Using the spin of an open shell in a 2-RDM bound: 9 electrons in 7 orbitals of the radical O=C=[C]F

The radical C₂FO (SMILES O=C=[C]F, with its heavy atoms numbered from the left). It lies in the xy plane. Bond lengths in Å: O–C2 1.17; C2–C3 1.28. We keep 9 electrons in 7 localized ROHF/6-31G* orbitals of the doublet, and freeze the other 20. Filled in the mean field: 1 = σ(C2–C3), 2 = sp(O), 3 = πz(O–C2), 4 = π(C2–C3). Half filled: 5 = pz(O) − pz(C2) − pz(C3). Empty: 6 = πz*(O–C2–C3), 7 = σ*(C2–C3).

H = Σ h_pq E_pq + ½ Σ (pq|rs)(E_pq E_rs − δ_qr E_ps), where E_pq = a_p†a_q + b_p†b_q, and a and b annihilate up and down electrons. Our bounds are for this finite model, defined by these rounded integrals, with h_pq = h_qp, (pq|rs) = (qp|rs) = (rs|pq) and all others zero. Repulsion integrals under 10 were replaced by their mean field. All energies are in millihartree.
h11 = −4473, h22 = −4150, h33 = −3950, h44 = −3423, h55 = −3408, h66 = −3338, h77 = −3002, h12 = 31, h14 = 48, h17 = −31, h24 = −12, h27 = −68, h35 = −59, h36 = −22, h47 = 169, h56 = −269
(11|11) = 750, (11|22) = 255, (11|33) = 362, (11|44) = 525, (11|55) = 499, (11|66) = 502, (11|77) = 675, (22|22) = 888, (22|33) = 589, (22|44) = 225, (22|55) = 311, (22|66) = 366, (22|77) = 249, (33|33) = 595, (33|44) = 294, (33|55) = 359, (33|66) = 435, (33|77) = 348, (44|44) = 525, (44|55) = 425, (44|66) = 419, (44|77) = 522, (55|55) = 443, (55|66) = 433, (55|77) = 486, (66|66) = 489, (66|77) = 501, (77|77) = 680
(13|13) = 17, (14|14) = 77, (15|15) = 70, (16|16) = 28, (17|17) = 121, (23|23) = 63, (25|25) = 22, (26|26) = 27, (35|35) = 82, (36|36) = 89, (45|45) = 24, (46|46) = 23, (47|47) = 52, (56|56) = 119, (57|57) = 26, (67|67) = 36
(11|14) = −30, (11|17) = −13, (11|35) = −94, (11|36) = −72, (11|47) = −40, (11|56) = −22, (22|17) = 28, (22|27) = 32, (22|35) = 160, (22|36) = 127, (22|47) = −24, (22|56) = 136, (33|14) = −19, (33|17) = 48, (33|27) = 18, (33|35) = 96, (33|36) = 43, (33|47) = −37, (33|56) = 125, (44|14) = 25, (44|17) = −31, (44|35) = −64, (44|36) = −34, (44|56) = −64, (55|17) = −36, (55|35) = −36, (55|56) = −40, (66|14) = −15, (66|17) = 20, (66|35) = −26, (66|36) = −40, (66|47) = −26, (66|56) = 22, (77|14) = −39, (77|17) = −27, (77|35) = −85, (77|36) = −64, (77|47) = −16, (77|56) = −44
(13|15) = −30, (13|46) = 11, (13|67) = −22, (14|17) = −33, (14|36) = 17, (14|47) = 16, (14|56) = −31, (15|45) = 11, (15|46) = −24, (15|57) = −15, (15|67) = 42, (16|37) = −13, (16|45) = −13, (16|57) = 22, (16|67) = 10, (17|36) = −37, (17|47) = −44, (17|56) = 80, (23|25) = 36, (23|26) = 38, (25|26) = 24, (27|35) = 10, (27|56) = 10, (35|36) = 68, (35|56) = 47, (36|47) = 20, (37|57) = −10, (45|46) = −12, (46|67) = −14, (47|56) = −39

How cheaply can we narrow the window on the energy E of the lowest doublet, and how much comes from its spin alone? The variational 2-RDM (two-electron reduced density matrix) lower bound, or bootstrap, is a semidefinite program. Its unknowns are the one- and two-body moments (expectation values), and it minimizes ⟨H⟩ under conditions that the true state meets. The moments that it finds, the minimizer, need not be those of any state. They can be taken real, and averaged over spin rotations and the changes of orbitals' signs that leave H unchanged. For an open shell, averaging over rotations makes the program smaller but the bound weaker. We start with the sum rules ⟨N⟩ = 9, ⟨E_pq N⟩ = 9⟨E_pq⟩ and ⟨S²⟩ = ¾, and with ⟨O†O⟩ ≥ 0 for every O that removes two electrons (the P condition), adds two (Q) or moves one (G). Our plan from the start is to take the state with Sz = S in place of the average over rotations. In the first step we compare that with some cheap conditions, and then we set a target for the gap. At each later step we try further conditions, going on to larger ones, up to a limit, if none gains much. We shortlist them by their results, and from that list keep the cheapest that meets the target, or else the cheapest that gains at least half as much as the best.

For orbital 1, say, α1 = a1†a1, β1 = b1†b1, α1′ = 1 − α1, n1 = E11, m1 = 2 − n1, q1 = n1 − 1, S1 is its spin, and z1, s1 and d1 project on zero, single and double occupation. A configuration lists the number of electrons in each orbital. The upper bound comes from a trial state, here the lowest doublet eigenvector, at −21003.042. Its main configurations, with their weights rounded down, are 2222100 96.6%, 2212110 0.84%, 2202120 0.54%, 2212200 0.47%, 2202210 0.40%, 1222011 0.25%. Numbers are computed in floating point unless they are called proved. Proved bounds are rounded outwards. Unproved energies and gains can be off by 1 in their last digit, as we round them so that they add up. Working uses the printed numbers, an expectation value given without working uses the unrounded moments, and a 0 may be a small number rounded.

Step 1. P, Q and G give −21013.496, which leaves a gap of 10.454. We show a few of the moments, rounded, in units of 10⁻⁴. We mostly pick ones that differ a lot from the trial state's, or that a test below depends on.
moment | meaning | trial state | minimizer
d6 | πz*(O–C2–C3) doubly occupied | 65 | 166
m4 | holes in π(C2–C3) | 65 | 231
q5 | excess electrons in orbital 5 | 61 | 218
S4·S5 | spin correlation of π(C2–C3) and orbital 5 | 0 | 30
S5·S7 | spin correlation of orbital 5 and σ*(C2–C3) | 0 | 26
S6·S7 | spin correlation of πz*(O–C2–C3) and σ*(C2–C3) | −13 | −24
E71² | a pair from σ(C2–C3) to σ*(C2–C3) | −789 | −1094
Against the trial state, the minimizer changes the terms of H that move no electrons by +11.80. Among the others, it saves most on moving a pair from σ(C2–C3) to σ*(C2–C3) (−3.69), then two electrons from σ(C2–C3) and orbital 5 to πz*(O–C2–C3) and σ*(C2–C3) (−3.55), then a pair from orbital 5 to πz*(O–C2–C3) (−2.66).

In this step we search separately for inequalities that involve the total spin, and reserve up to two numbered tests for them, even if other kinds of test promise more. To find the other numbered tests, we scan thousands of simple inequalities and equations at the minimizer, and pick a few that it breaks, favouring short ones with a large estimated gain.

(1) While πz*(O–C2–C3) holds one electron, the other orbitals have spin 0 or 1, to make ½ in all. Then S6·S = ½(S² + S6² − (S − S6)²) is ¾ or −¼. So S6·S ≥ −¼ s6.
⟨S6·S⟩ = ⟨¾ s6 + S1·S6 + S2·S6 + S3·S6 + S4·S6 + S5·S6 + S6·S7⟩ = ¾(34) + 15 + 0 + 0 + 3 + (−61) + (−24) = −41.5
⟨¼ s6 + S6·S⟩ = ¼(34) + (−41.5) = −33, which is impossible. The trial state gives 137. Mixing in 33/170 ≈ 19% of the trial state would repair it, so alone it can close at most that much of the gap.

(2) Let T = S5 + S6, the spin of orbital 5 and πz*(O–C2–C3), and R = S − T. They must couple to spin ½, so T·S = ½(S² + T² − R²) is 0 if T² = 0, and otherwise has these ranges: T² = ¾, −¼ to ¾; T² = 2, −½ to 1. So T² − T·S ≥ 0.
⟨T·R⟩ = ⟨S1·S5 + S2·S5 + S3·S5 + S4·S5 + S5·S7 + S1·S6 + S2·S6 + S3·S6 + S4·S6 + S6·S7⟩ = −11 + 0 + (−8) + 30 + 26 + 15 + 0 + 0 + 3 + (−24) = 31
With T·S = T² + T·R, ⟨T² − T·S⟩ = ⟨−T·R⟩ = −31, which is impossible. The trial state gives 22.8.

(3) W = 2 S5·S6 + S6·S7 vanishes unless πz*(O–C2–C3) has an unpaired electron. If only orbital 5 has one too, W ≥ −3/2, and if only 7 has, W ≥ −¾. If both have, W is ¾ in the quartet and −¾ ± ½√3 in the doublets. So, rounding down, W ≥ −(13/8) s6.
⟨(13/8) s6 + 2 S5·S6 + S6·S7⟩ = (13/8)(34) + 2(−61) + (−24) ≈ −91, which is impossible. The trial state gives 183. So alone it can close at most 91/274 ≈ 33% of the gap.

Erdahl's T1 condition is ⟨O†O + OO†⟩ ≥ 0 for any sum O of products of three annihilators. The three-body terms cancel. T2 is like T1, but for products of a creator followed by two annihilators. Braces limit O to some orbitals. Three sets in braces give the orbitals for each of O's three factors. Doublet or quartet limits O to that spin. We can ask that a few orbitals have a positive reduced density matrix, with only the electron numbers and spins that the other orbitals can complete. Its higher moments are new unknowns, shared with any other condition on those orbitals.
A condition's cost is its number of Lagrange multipliers: one for an equation or inequality, and r(r + 1)/2 for each spin block with r rows, which makes 3724 for P, Q and G. Its least eigenvalue is that of its matrix at the current minimizer, in the moments' units, with a row for each distinct product of operators. Its gain is the rise in the bound when we add it and solve again. A density matrix has a row for each allowed state. Higher moments are chosen to make the least eigenvalue as large as possible, even where kept conditions share them.
Instead of averaging over rotations, we can take the member |ψ⟩ of the multiplet with Sz = S. Its up and down moments are then separate unknowns, the sum rules say that N↑ − 5, N↓ − 4 and S₊ = Σ a_p†b_p annihilate it, and each block has one change in Sz instead of one spin.
To search for good orbitals for a type of condition, we estimate the gains of many choices, solve with up to three of the most promising, and list the best. Other candidates may just take the orbitals of a numbered test. In all we solve with 15 conditions, and list 10.
condition | cost | least eigenvalue | gain
(3) alone | 1 | – | 0.254
(1) alone | 1 | – | 0.108
(1) for every choice of orbitals | 7 | – | 0.108
(2) for every choice of orbitals | 21 | – | 0.205
density matrix of {5,6,7} | 104 | −4.5 | 1.118
T2 on {3,5,6,7} | 2380 | −95 | 2.877
T1 on {1,3,5,6}{1,4,5,6,7}{3,4,5,6,7} | 2556 | −67 | 5.949
T1 on {1,3,4,5,6,7} | 2695 | −67 | 6.283
doublet T2 on {1,3,5,6,7}†{3,5,6,7}{3,5,6,7} | 3240 | −99 | 3.702
P, Q and G for Sz = S | 10675 | – | 6.939
Taking Sz = S gains most in this table, but we put a low cap on the others' cost. Adding all of T1 instead would gain 6.989 at a cost of 6958. As planned, we take Sz = S from now on, and the gap falls to 3.515. We set a target of 0.3.

Step 2.
moment | meaning | trial state | minimizer
m4 | holes in π(C2–C3) | 65 | 115
z1 | σ(C2–C3) empty | 18 | 30
α4 − β4 | spin density of π(C2–C3) | −2 | 22
α5 − β5 | spin density of orbital 5 | 9747 | 9699
E71² | a pair from σ(C2–C3) to σ*(C2–C3) | −789 | −961

The negative eigenvalues of the whole T1 matrix, over spin orbitals, add up to −579 in those units, with most weight on products of the orbitals 167 (8%), 147 (8%), 356 (7%) and 456 (6%). Those of T2 add up to −3084, led by 6†17 (3%), 5†17 (3%), 4†17 (2%) and 7†56 (2%).

(4) The spin of πz*(O–C2–C3) can couple to σ(C2–C3) only while that holds one electron, and S1·S6 is −¾ in a singlet and ¼ in a triplet. So S1·S6 ≤ ¼ s1.
⟨¼ s1 − S1·S6⟩ = ¼(38) − 14 = −4.5, which is impossible. The trial state gives 3.3. So alone it can close at most 4.5/7.8 ≈ 58% of the gap.

(5) This tests the amplitude for moving an electron from σ(C2–C3) to σ*(C2–C3) with the T2 operators u = a1†b1b7, v = a5†b1b5 and w = a5†b1b6, writing (u,v) for ⟨u†v + vu†⟩.
(u,u) = ⟨α1′β1β7 + α1β1′β7′⟩ = ⟨β1′ − α1′β1′ + α1′β7 − β1′β7⟩ = 56 − 30 + 29 − 53 = 2
(v,v) = ⟨β1α5′β5 + β1′α5β5′⟩ = ⟨β5 + β1′α5 − β1′β5 − α5β5⟩ = 193 + 23 − 29 − 129 = 58
(w,w) = ⟨β1α5′β6 + β1′α5β6′⟩ = ⟨β6 + β1′α5 − β1′β6 − α5β6⟩ = 115 + 23 − 19 − 98 = 21
(u,v) = ⟨−a5†b7†b5a1⟩ = −23
(u,w) = ⟨−a5†b7†b6a1⟩ = 14
(v,w) = ⟨b6†b5 − b6†b5β1′ − b6†b5α5⟩ = 78 − (−1) − 83 = −4
For O = 3u + v − w, (O,O) = 9(2) + 58 + 21 + 6(−23) − 6(14) − 2(−4) = −117, which is impossible. The trial state gives 121. So alone it can close at most 117/238 ≈ 49% of the gap.

(6) In a doublet, the spins of orbital 5 and πz*(O–C2–C3) are correlated equally along every axis, since S5·S6 − 3 S5z S6z has spin 2, which can't couple ½ to ½.
⟨S5·S6 − 3 S5z S6z⟩ = ⟨−½ α5α6 + ½ β5α6 + ½ α5β6 − a5†b6†b5a6 − ½ β5β6⟩ = −½(141) + ½(122) + ½(98) − 45 − ½(22) = −16.5, which is impossible.

Spin-resolved P, Q and G count only the part of O|ψ⟩ whose spin equals its Sz = M ≥ 0. With O′ = [S₊, O] and O″ = [S₊, O′], its squared norm is ⟨O†O⟩ − ⟨O′†O′⟩/(2M + 2) + ⟨O″†O″⟩/(2(2M + 2)(2M + 3)). The quadrupole sum rules say that all two-body operators of spin 2 have zero expectation in a doublet.
We solve with 14 conditions, and list 11.
condition | cost | least eigenvalue | gain
(5) alone | 1 | – | 0.082
(4) alone | 1 | – | 0.043
(5) with any coefficients | 6 | −11 | 0.085
(4) for every choice of orbitals | 42 | – | 0.044
density matrix of {1,4,7} | 218 | – | 0.605
quadrupole sum rules | 231 | – | 0.505
spin-resolved Q | 1456 | −14 | 0.090
spin-resolved P | 1456 | −7.1 | 0.070
T2 on {1,3,5,6}†{1}{3,5,6,7} | 2624 | −14 | 0.253
T1 on {6,7}{1,5,6}{1,3,4,5} | 2760 | −16 | 0.943
spin-resolved G | 6076 | −23 | 0.606
We keep the density matrix of {1,4,7}, and the gap falls to 2.910.

Step 3.
moment | meaning | trial state | minimizer
m4 | holes in π(C2–C3) | 65 | 96
n6n7 | electrons in πz*(O–C2–C3) times electrons in σ*(C2–C3) | 57 | 124
α4 − β4 | spin density of π(C2–C3) | −2 | 19
α5 − β5 | spin density of orbital 5 | 9747 | 9707
E61E75 | electrons from σ(C2–C3) to πz*(O–C2–C3) and from orbital 5 to σ*(C2–C3) | 140 | 0

The negative eigenvalues of T1 add up to −466, led by 356 (7%), 167 (7%), 147 (6%) and 156 (6%). Those of T2 add up to −2557, led by 6†17 (3%), 6†37 (2%), 3†16 (2%) and 3†17 (2%).

(7) In a doublet, the spins of πz(O–C2) and orbital 5 are correlated equally along every axis, since 3 S3z S5z − S3·S5 has spin 2, which can't couple ½ to ½.
⟨3 S3z S5z − S3·S5⟩ = ⟨−½ α3′α5 + ½ β3′α5 + ½ α3′β5 + a3†b5†b3a5 − ½ β3′β5⟩ = −½(110) + ½(182) + ½(40) + 17 − ½(161) = −7.5, which is impossible.

(8) This tests the amplitude for moving an electron from σ(C2–C3) to π(C2–C3) with the T2 operators u = b6†a1a7, v = b6†a4a7 and w = b7†a5a7.
(u,u) = ⟨α1β6′α7 + α1′β6α7′⟩ = ⟨α7 + α1′β6 − α1′α7 − β6α7⟩ = 65 + 15 − 40 − 32 = 8
(v,v) = ⟨α4β6′α7 + α4′β6α7′⟩ = ⟨α7 + α4′β6 − α4′α7 − β6α7⟩ = 65 + 13 − 25 − 32 = 21
(w,w) = ⟨α5α7β7′ + α5′α7′β7⟩ = ⟨β7 + α5α7 − α5β7 − α7β7⟩ = 66 + 37 − 35 − 40 = 28
(u,v) = ⟨−a4†a1β6 + a4†a1α7⟩ = −7 + 25 = 18
(u,w) = ⟨−a5†b6†b7a1⟩ = 12
(v,w) = ⟨−a5†b6†b7a4⟩ = −10
For O = 4u − 3v − 2w, (O,O) = 16(8) + 9(21) + 4(28) − 24(18) − 16(12) + 12(−10) = −315, which is impossible. The trial state gives 139.

T2′ extends T2 by letting each of its two squares add its own single annihilators, on any of the same orbitals, to O.
We solve with 17 conditions, and list 12.
condition | cost | least eigenvalue | gain
density matrix of {1,6,7} | 218 | – | 0.275
quadrupole sum rules | 231 | – | 0.444
T2 on {6,7}†{7}{1,4,5} | 384 | −9.8 | 0.072
T1 on {1,7}{3,5,6}{3,5,6} | 642 | −21 | 0.309
spin-resolved P | 1456 | −7.8 | 0.066
spin-resolved Q | 1456 | −13 | 0.076
T2 on {1,3,7}†{5,6}{1,3,6} | 2592 | −14 | 0.217
T1 on {1,3,5,6,7} | 2660 | −24 | 0.516
T1 on {6,7}{1,5,6}{1,3,4,5} | 2760 | −12 | 0.547
T2′ on {1,4,5,6,7}†{3,5,6}{3,5,6} | 5496 | −21 | 0.515
spin-resolved G | 6076 | −25 | 0.481
T1 on {5,6,7}{1,3,4,6,7}{3,4,5,6,7} | 6542 | −22 | 1.191
We keep T1 on {5,6,7}{1,3,4,6,7}{3,4,5,6,7}, and the gap falls to 1.719.

Step 4.
moment | meaning | trial state | minimizer
m4 | holes in π(C2–C3) | 65 | 89
q5 | excess electrons in orbital 5 | 61 | 82
α4 − β4 | spin density of π(C2–C3) | −2 | 16
α5 − β5 | spin density of orbital 5 | 9747 | 9716
E71² | a pair from σ(C2–C3) to σ*(C2–C3) | −789 | −849
Against the trial state, the minimizer changes the terms of H that move no electrons by +2.83. Among the others, it saves most on moving a pair from σ(C2–C3) to σ*(C2–C3) (−0.73), then a pair from π(C2–C3) to σ*(C2–C3) (−0.41), then an electron from πz(O–C2) to πz*(O–C2–C3) (−0.38).

The negative eigenvalues of T1 add up to −121, led by 167 (7%), 147 (6%), 177 (6%) and 156 (6%). Those of T2 add up to −1092, led by 6†17 (3%), 3†17 (3%), 7†17 (2%) and 1†27 (2%).

(9) In a doublet, the spins of πz*(O–C2–C3) and σ*(C2–C3) are correlated equally along every axis, since 3 S6z S7z − S6·S7 has spin 2, which can't couple ½ to ½.
⟨3 S6z S7z − S6·S7⟩ = ⟨½ α6α7 − ½ β6α7 − ½ α6β7 + a6†b7†b6a7 + ½ β6β7⟩ = ½(26) − ½(17) − ½(40) + 7 + ½(8) = −4.5, which is impossible.

We solve with 14 conditions, and list 11.
condition | cost | least eigenvalue | gain
density matrix of {1,2,4} | 218 | – | 0.028
quadrupole sum rules | 231 | – | 0.154
spin-resolved Q | 1456 | −3.0 | 0.039
spin-resolved P | 1456 | −2.0 | 0.007
T1 on {1,4,5,6,7} | 2660 | −4.1 | 0.162
spin-resolved G | 6076 | −7.6 | 0.162
T1 on {1,6,7}{1,3,4,6}{3,4,5,6,7} | 6386 | −7.2 | 0.336
T1 on {1,3,4,5,6,7} | 8610 | −8.8 | 0.533
T2′ on {3,5,6,7} | 9912 | −6.5 | 0.044
T1 on {1,5,6,7}{3,5,6,7}{1,2,3,4,6,7} | 14502 | −7.5 | 0.501
T2 on {1,3,4,5,6,7}†{1,4,7}{1,6,7} | 15852 | −5.8 | 0.171
We keep T1 on {1,6,7}{1,3,4,6}{3,4,5,6,7}, and the gap falls to 1.383.

Step 5. The unit is now 10⁻⁵.
moment | meaning | trial state | minimizer
m4 | holes in π(C2–C3) | 647 | 856
q5 | excess electrons in orbital 5 | 612 | 812
α4 − β4 | spin density of π(C2–C3) | −17 | 159
α5 − β5 | spin density of orbital 5 | 97471 | 97172
E71² | a pair from σ(C2–C3) to σ*(C2–C3) | −7888 | −8321

The negative eigenvalues of T1 add up to −797, led by 157 (7%), 456 (7%), 147 (6%) and 277 (6%). Those of T2 add up to −9093, led by 6†17 (3%), 1†27 (3%), 6†57 (2%) and 7†17 (2%).

(10) In a doublet, the spins of sp(O) and πz(O–C2) are correlated equally along every axis, since S2·S3 − 3 S2z S3z has spin 2, which can't couple ½ to ½.
⟨S2·S3 − 3 S2z S3z⟩ = ⟨−½ α2′α3′ + ½ β2′α3′ + ½ α2′β3′ − a2†b3†b2a3 − ½ β2′β3′⟩ = −½(1) + ½(3) + ½(9) − 1 − ½(26) = −8.5, which is impossible.

condition | cost | least eigenvalue | gain
quadrupole sum rules | 231 | – | 0.116
spin-resolved Q | 1456 | −41 | 0.037
spin-resolved P | 1456 | −4.9 | 0.005
spin-resolved G | 6076 | −96 | 0.131
T1 on {1,3,4,5,6,7} | 8610 | −62 | 0.197
T2 on {1,3,4,5,6,7}†{1,3,6}{1,5,6} | 15852 | −40 | 0.081
T1 on {5,6,7}{1,2,3,4,5,7}{1,2,3,4,6,7} | 16244 | −47 | 0.251
all of T1 | 23016 | −81 | 0.585
T2′ on {1,4,5,6,7} | 36960 | −106 | 0.385
T2 on {1,3,4,5,6,7}†{1,4,5,7}{1,5,6,7} | 43062 | −76 | 0.387
We keep all of T1, and the gap falls to 0.798.

Step 6.
moment | meaning | trial state | minimizer
m4 | holes in π(C2–C3) | 647 | 811
q5 | excess electrons in orbital 5 | 612 | 744
α4 − β4 | spin density of π(C2–C3) | −17 | 112
α5 − β5 | spin density of orbital 5 | 97471 | 97289
E71² | a pair from σ(C2–C3) to σ*(C2–C3) | −7888 | −8225

The negative eigenvalues of T2 add up to −3661, led by 6†17 (3%), 1†16 (3%), 7†67 (3%) and 1†17 (3%).

(11) In a doublet, the spins of πz(O–C2) and πz*(O–C2–C3) are correlated equally along every axis, since S3·S6 − 3 S3z S6z has spin 2, which can't couple ½ to ½.
⟨S3·S6 − 3 S3z S6z⟩ = ⟨½ α3′α6 − ½ β3′α6 − ½ α3′β6 − a3†b6†b3a6 + ½ β3′β6⟩ = ½(1079) − ½(1558) − ½(587) − (−60) + ½(925) = −10.5, which is impossible.

We solve with 7 conditions, and list 6.
condition | cost | least eigenvalue | gain
density matrix of {1,2,4} | 218 | – | 0.008
quadrupole sum rules | 231 | – | 0.083
spin-resolved Q | 1456 | −21 | 0.025
spin-resolved P | 1456 | 3.6 | 0.000
spin-resolved G | 6076 | −36 | 0.074
T2 on {1,3,4,5,6,7}†{1,4,5,7}{1,5,6,7} | 43062 | −37 | 0.153
We keep the quadrupole sum rules, and the gap falls to 0.715.

We stop here, at our limit of six steps.

The bound falls short of the target. All three spin-resolved conditions and the quadrupole sum rules, in place of our additions, would leave 2.452. Leaving out each addition in turn would lose 0.010, 0.000, 0.000, 0.552 and 0.083. For comparison, P, Q and G for Sz = S would leave 0.807 with all of T1 at a cost of 23016, or 0.034 with all of T2′ at a cost of 276276.

For the conditions that we kept, the Lagrange multipliers write H as a constant plus terms with nonnegative expectation values (a sum-of-squares certificate, too long to print). Rounding them and the trial state, checking in exact arithmetic and rounding the result outwards proves −21003.758 ≤ E ≤ −21003.042.
Evaluating the certificate in the trial state shows where the remaining gap is, rounded so as to add up: 0.102 in Q, 0.223 in G, 0.028 in the density matrix of {1,4,7} and 0.362 in all of T1. The other conditions have under 0.001 each.